Lehmann's bounds on three ¹Σg⁺ levels of He₂H³⁺ (line, R = 2.5 bohr)

Two electrons move in the continuum around fixed nuclei: He(1), H and He(2) lie on a line in that order, with spacing R, where R = 2.5. In atomic units Ĥ = h₁ + h₂ + 1/r₁₂, with h = −∇²/2 − 2/r_He(1) − 1/r_H − 2/r_He(2). Energies omit the nuclear repulsion, 2·2/2.5 + 4/5 = 2.4. The point group is D∞h, of whose rotations about the z axis only multiples of 45° are used to sort the states. In the sector ¹Σg⁺ (totally symmetric), the levels are E₀ ≤ E₁ ≤ …, with each multiplet counted once. Enclose the lowest few together.

Energy bounds are rounded outwards (lower ones and ρ down, upper ones up), and certified gaps are rounded up. Heights above E₀ and their percentages come from the printed bounds.

The states of h below −0.59 are counted by the eigenvalues above 1 of its Birman–Schwinger kernel. Expanding that in 1950 Sturmians, with a bound on the rest, shows that eigenvalue number 28 is at most 0.984, so there are only 27: 6×σg + 5×σu + 3×πu + 2×πg + δg + δu + φu. Gaussian orbitals |i⟩ approximate those, and 2×πu + 2×σg + πg + 2×σu more allow for correlation. Bounds on their residuals prove h ≥ Σ eᵢ|i⟩⟨i| − 0.59(1 − P), where P projects on all 37. These are the main ones used below, with their radius about the centre of charge, their mean inverse distance from each kind of centre (which shows where they sit) and their e:

orbital | √⟨r²⟩ | ⟨1/r_He(1)⟩ | ⟨1/r_H⟩ | e
1σg | 2.55 | 1.08 | 0.43 | −2.8173
1σu | 2.58 | 1.10 | 0.41 | −2.8069
2σg | 1.49 | 0.46 | 1.16 | −1.9756
2σu | 2.4 | 0.50 | 0.55 | −1.2305
3σg | 3.6 | 0.34 | 0.38 | −1.1289
3σu | 4.2 | 0.37 | 0.27 | −1.0602

Without repulsion a configuration has its bare energy, the sum of its e. A state with an electron outside P is only known to lie above −2.8173 − 0.59 = −3.4073, a ceiling on every bound from these orbitals. Bazley's projection restores part of the repulsion: by Cauchy–Schwarz, 1/r₁₂ is at least the operator that is (Q r₁₂ Q)⁻¹ on a set Q of configurations and 0 elsewhere, so that replacement lowers every level.

Alone in Q, a configuration is lifted by 1/⟨r₁₂⟩, which is less than its true ⟨1/r₁₂⟩, while the others stay at their bare energies. The lowest few are:

sector | configuration | bare | ⟨r₁₂⟩ | bare + 1/⟨r₁₂⟩ | ⟨1/r₁₂⟩
¹Σg⁺ | (1σg)² | −2.8173 − 2.8173 = −5.6346 | 3.014 | −5.30 | 0.709
¹Σg⁺ | (1σu)² | −2.8069 − 2.8069 = −5.6138 | 3.033 | −5.28 | 0.727
¹Σg⁺ | 1σg 2σg | −2.8173 − 1.9756 = −4.7929 | 2.725 | −4.43 | 0.480
¹Σg⁺ | 1σu 2σu | −2.8069 − 1.2305 = −4.0374 | 3.118 | −3.72 | 0.503
¹Σg⁺ | (2σg)² | −1.9756 − 1.9756 = −3.9512 | 1.879 | −3.42 | 0.735
¹Σg⁺ | 1σg 3σg | −2.8173 − 1.1289 = −3.9462 | 4.082 | −3.70 | 0.331
¹Σg⁺ | 1σu 3σu | −2.8069 − 1.0602 = −3.8671 | 4.392 | −3.64 | 0.357

That projection supplies a ρ ≤ Eₙ. Take the lowest n Ritz functions ψ of K correlated Gaussians, with upper bounds λ and residuals r = (Ĥ − λ)ψ. If their matrix of (Ĥ − x)(Ĥ − ρ) has k negative eigenvalues, then at least k levels lie between x and ρ, so Eₙ₋ₖ > x. That is Lehmann's bound. Even with half its kinetic energy, h is certified to stay above −6. So with T the electrons' kinetic energy and any s > 0, Ĥ + c ≥ (T + s)/2 for c = 12 + s/2. Dividing the product by Ĥ + c gives a weighted bound, in which (ρ + c)μ takes the place of ‖r‖² when x is near λ, for a certified μ ≥ 2⟨r|(T + s)⁻¹|r⟩. For comparison, "one by one" estimates the gap from applying that to single functions from the top down, each taking as its ρ the better of the result for the level above and Bazley's bound on it.

¹Σg⁺ has 8·9/2 (σg⊗σg) + 7·8/2 (σu⊗σu) + 5·6/2 (πu⊗πu) + 3·4/2 (πg⊗πg) + 1·2/2 (δg⊗δg) + 1·2/2 (δu⊗δu) + 1·2/2 (φu⊗φu) = 88 configurations. With Q made from the lowest orbitals:

orbitals | size of Q | E₀ ≥ | E₁ ≥ | E₂ ≥ | E₃ ≥
1 | 1 | −5.6138 | −5.3028 | −4.7929 | −4.0374
2 | 2 | −5.4212 | −4.7929 | −4.7345 | −4.0374
3 | 4 | −5.4194 | −4.7359 | −4.3814 | −4.0374
5 | 5 | −5.4194 | −4.7349 | −4.3810 | −4.0374
8 | 8 | −5.4185 | −4.7301 | −4.3627 | −3.9462
11 | 18 | −5.4179 | −4.7148 | −4.3586 | −3.7323
19 | 25 | −5.4179 | −4.7133 | −4.3578 | −3.7323
27 | 48 | −5.4176 | −4.7072 | −4.3541 | −3.7305
32 | 62 | −5.4171 | −4.6968 | −4.3506 | −3.7298
37 | 88 | −5.4169 | −4.6593 | −4.3350 | −3.7293

Take n = 3, ρ = −3.73, s = 5 and c = 14.5. In brackets is each Ritz value's gap to its weighted lower bound, with both rounded outwards:

K | λ₀ | λ₁ | λ₂ | seconds
12 | −5.386 (0.339) | −4.571 (0.804) | −4.264 (0.773) | 0.7
24 | −5.4117 (0.0499) | −4.597 (0.136) | −4.290 (0.244) | 1.4
48 | −5.4151 (0.0049) | −4.603 (0.021) | −4.297 (0.043) | 3.5
96 | −5.41542 (0.00064) | −4.6037 (0.0022) | −4.2981 (0.0040) | 12
192 | −5.415460 (0.000044) | −4.60385 (0.00021) | −4.29820 (0.00040) | 43
384 | −5.4154625 (0.0000097) | −4.603861 (0.000023) | −4.298208 (0.000051) | 180

At K = 384, the certified gaps compare with the estimates from the matrix's diagonal alone:

level | ‖r‖²/(ρ − λ) | unweighted gap | μ(ρ + c)/(ρ − λ) | weighted gap | one by one
E₀ | 0.119/1.6854625 ≈ 0.071 | 0.071 | 1.50×10⁻⁶·10.77/1.6854625 ≈ 9.6×10⁻⁶ | 0.0000097 | 1.8×10⁻⁵
E₁ | 0.0697/0.873861 ≈ 0.080 | 0.080 | 1.75×10⁻⁶·10.77/0.873861 ≈ 2.2×10⁻⁵ | 0.000023 | 5.8×10⁻⁵
E₂ | 0.0784/0.568208 ≈ 0.14 | 0.14 | 2.65×10⁻⁶·10.77/0.568208 ≈ 5.0×10⁻⁵ | 0.000051 | 5.0×10⁻⁵

level | leading configurations (uncertified) | best enclosure | height above E₀
E₀ | (1σg)² 51%, (1σu)² 48% | [−5.4154722, −5.4154625] | —
E₁ | (1σg)² 36%, (1σu)² 35% | [−4.603884, −4.603861] | [0.8115785, 0.8116112] (±0.0020%)
E₂ | 1σg 2σg 69%, (1σu)² 12% | [−4.298259, −4.298208] | [1.1172035, 1.1172642] (±0.0027%)